The equation of state of the t–J model on a chain with four-rings and three sites per cell

Spin-½ electrons move on an infinite one-dimensional lattice with sites A, B and C in each cell, and the operators c are projected so that no site is doubly occupied. Each cell's bonds, with the far end's cell offset in brackets, are of three types:
  α: A–B, A–B(1)
  β: A–C
  γ: A–C(1), C–A(1)
Coordination numbers are 5 for A, 2 for B, and 3 for C.

  H = Σ_bonds [−t T_ij + J(S_i·S_j − (1/4) n_i n_j)],

with T_ij = Σ_σ (c†_iσ c_jσ + h.c.), n_i = n_i↑ + n_i↓ and S_i the spin at i. Here t = 1 and J = 1. Let e(n) be the ground-state energy per site at n electrons per site. What do bounds on it prove about the chemical potential, the charge gap at n = 1/3 and phase separation?

Bounds are rounded outwards (lower ones down, upper ones up), the lines' intercepts down and trial values Φ up. Percentages come from the printed numbers.

Lower bounds come from Anderson's argument. In a symmetry-averaged state equivalent terms have equal means, so one cell of H − μ Σ n_i has the same mean as any cluster operator h with the same total coefficient for each type of term. That mean is at least the lowest level of h over all particle numbers. The coefficients are optimized on the sites A0 A1 B1 C1 A2, and then on A0 B0 C0 A1 B1 C1 A2 B2 C2, in 4 s a point. Sites are named by position, so B1 is site B of cell 1. Upper bounds are from matrix-product states of bond dimension up to 56. The gap between the two is given relative to the energy that the upper bound gains over uncorrelated sites, filled at random.

At n = 1/3, with sites numbered from 1 as listed, the coefficients on five sites, at μ = −2.66, round to
  h = −2.41 T_13 + 0.41 T_23 − T_24 − 1.37 T_14 − 0.63 T_45 + 2.8 S_1·S_3 − 0.8 S_2·S_3 + S_2·S_4 + 1.24 S_1·S_4 + 0.76 S_4·S_5 − 2.65 n_1 n_3 + 2.15 n_2 n_3 − 0.25 n_2 n_4 − 0.57 n_1 n_4 + 0.07 n_4 n_5 + 2.17 n_1 + 0.08 n_2 + 0.41 n_5 + 2.66 n_3 + 2.66 n_4.
With 0, 1, 2, … electrons the lowest levels are about 0.00, −0.522, −0.524, −0.27, 0.95, 3.70. The proved minimum gives e ≥ [−0.5238 − 2.66]/3 ≥ −1.062.

The table's other lower bounds, including all those on 9 sites, come from separate certificates that are not shown. Unless stated otherwise, what follows uses the better lower bound in each row. Each certificate holds at every density, as a line of slope μ below e(n).
n | lower bound, 5 sites | lower bound, 9 sites | upper bound | uncorrelated sites | gap | the better bound's line
1/9 | −0.401 | −0.401 | −0.379 | −0.005 | 5.9% | −0.001 − 3.606n
1/6 | −0.601 | −0.573 | −0.539 | −0.012 | 6.5% | −0.061 − 3.077n
1/3 | −1.062 | −0.906 | −0.859 | −0.046 | 5.8% | −0.505 − 1.205n
4/9 | −1.225 | −1.009 | −0.941 | −0.082 | 7.9% | −0.727 − 0.636n
1/2 | −1.266 | −1.032 | −0.957 | −0.104 | 8.8% | −0.87 − 0.325n
2/3 | −1.279 | −1.065 | −0.995 | −0.185 | 8.6% | −1.052 − 0.02n
7/9 | −1.240 | −1.046 | −0.988 | −0.252 | 7.9% | −1.2 + 0.198n
5/6 | −1.218 | −1.034 | −0.985 | −0.289 | 7.0% | −1.202 + 0.201n
8/9 | −1.196 | −1.023 | −0.981 | −0.329 | 6.4% | −1.206 + 0.205n
Exactly, e(0) = 0.

Since e is convex, its slopes on either side of n lie between those of any chords to a lower and a higher density. The best chords give:
  n = 1/9: μ ≥ (−0.401 − 0)/(1/9) ≥ −3.61 and μ ≤ (−0.539 + 0.401)/(1/18) ≤ −2.48
  n = 1/6: μ ≥ (−0.573 − 0)/(1/6) ≥ −3.44 and μ ≤ (−0.859 + 0.573)/(1/6) ≤ −1.71
  n = 1/3: μ ≥ (−0.906 + 0.539)/(1/6) ≥ −2.21 and μ ≤ (−0.941 + 0.906)/(1/9) ≤ −0.31
  n = 4/9: μ ≥ (−1.009 + 0.859)/(1/9) ≥ −1.35 and μ ≤ (−0.985 + 1.009)/(7/18) ≤ 0.07
  n = 1/2: μ ≥ (−1.032 + 0.859)/(1/6) ≥ −1.04 and μ ≤ (−0.981 + 1.032)/(7/18) ≤ 0.14
  n = 2/3: μ ≥ (−1.065 + 0.941)/(2/9) ≥ −0.56 and μ ≤ (−0.981 + 1.065)/(2/9) ≤ 0.38
  n = 7/9: μ ≥ (−1.046 + 0.941)/(1/3) ≥ −0.32 and μ ≤ (−0.981 + 1.046)/(1/9) ≤ 0.59
  n = 5/6: μ ≥ (−1.034 + 0.957)/(1/3) ≥ −0.24 and μ ≤ (−0.981 + 1.034)/(1/18) ≤ 0.96
  n = 8/9: μ ≥ (−1.023 + 0.995)/(2/9) ≥ −0.13
The charge gap at n = 1/3, the jump of the slope, is at most −0.31 + 2.21 = 1.9. Chords cannot show that it is positive.

If two densities coexist, e is linear between them. That rules out these pairs, and any that enclose them:
  1/9 and 1/3: mixed with weights 3/4 and 1/4, they have energy at least −0.528, but e(1/6) ≤ −0.539;
  1/6 and 4/9: mixed with weights 2/5 and 3/5, they have energy at least −0.835, but e(1/3) ≤ −0.859;
  1/3 and 5/6: mixed with weights 2/3 and 1/3, they have energy at least −0.949, but e(1/2) ≤ −0.957.

At a given μ the density minimizes e − μn. A line a + sn and a trial value Φ of e − μn then require a + (s − μ)n ≤ Φ.
  At μ = −2.8 the state with n = 1/6 reaches −0.072, so n ≥ (−0.072 + 0.001)/(−3.606 + 2.8) ≥ 0.08 and n ≤ (−0.072 + 0.505)/(−1.205 + 2.8) ≤ 0.28.
  At μ = −2.1 the state with n = 1/6 reaches −0.189, so n ≥ (−0.189 + 0.061)/(−3.077 + 2.1) ≥ 0.13 and n ≤ (−0.189 + 0.505)/(−1.205 + 2.1) ≤ 0.36.
  At μ = −1.3 the state with n = 1/3 reaches −0.425, so n ≥ (−0.425 + 0.061)/(−3.077 + 1.3) ≥ 0.20 and n ≤ (−0.425 + 0.727)/(−0.636 + 1.3) ≤ 0.46.
  At μ = −0.6 the state with n = 4/9 reaches −0.674, so n ≥ (−0.674 + 0.505)/(−1.205 + 0.6) ≥ 0.27 and n ≤ (−0.674 + 1.052)/(−0.02 + 0.6) ≤ 0.66.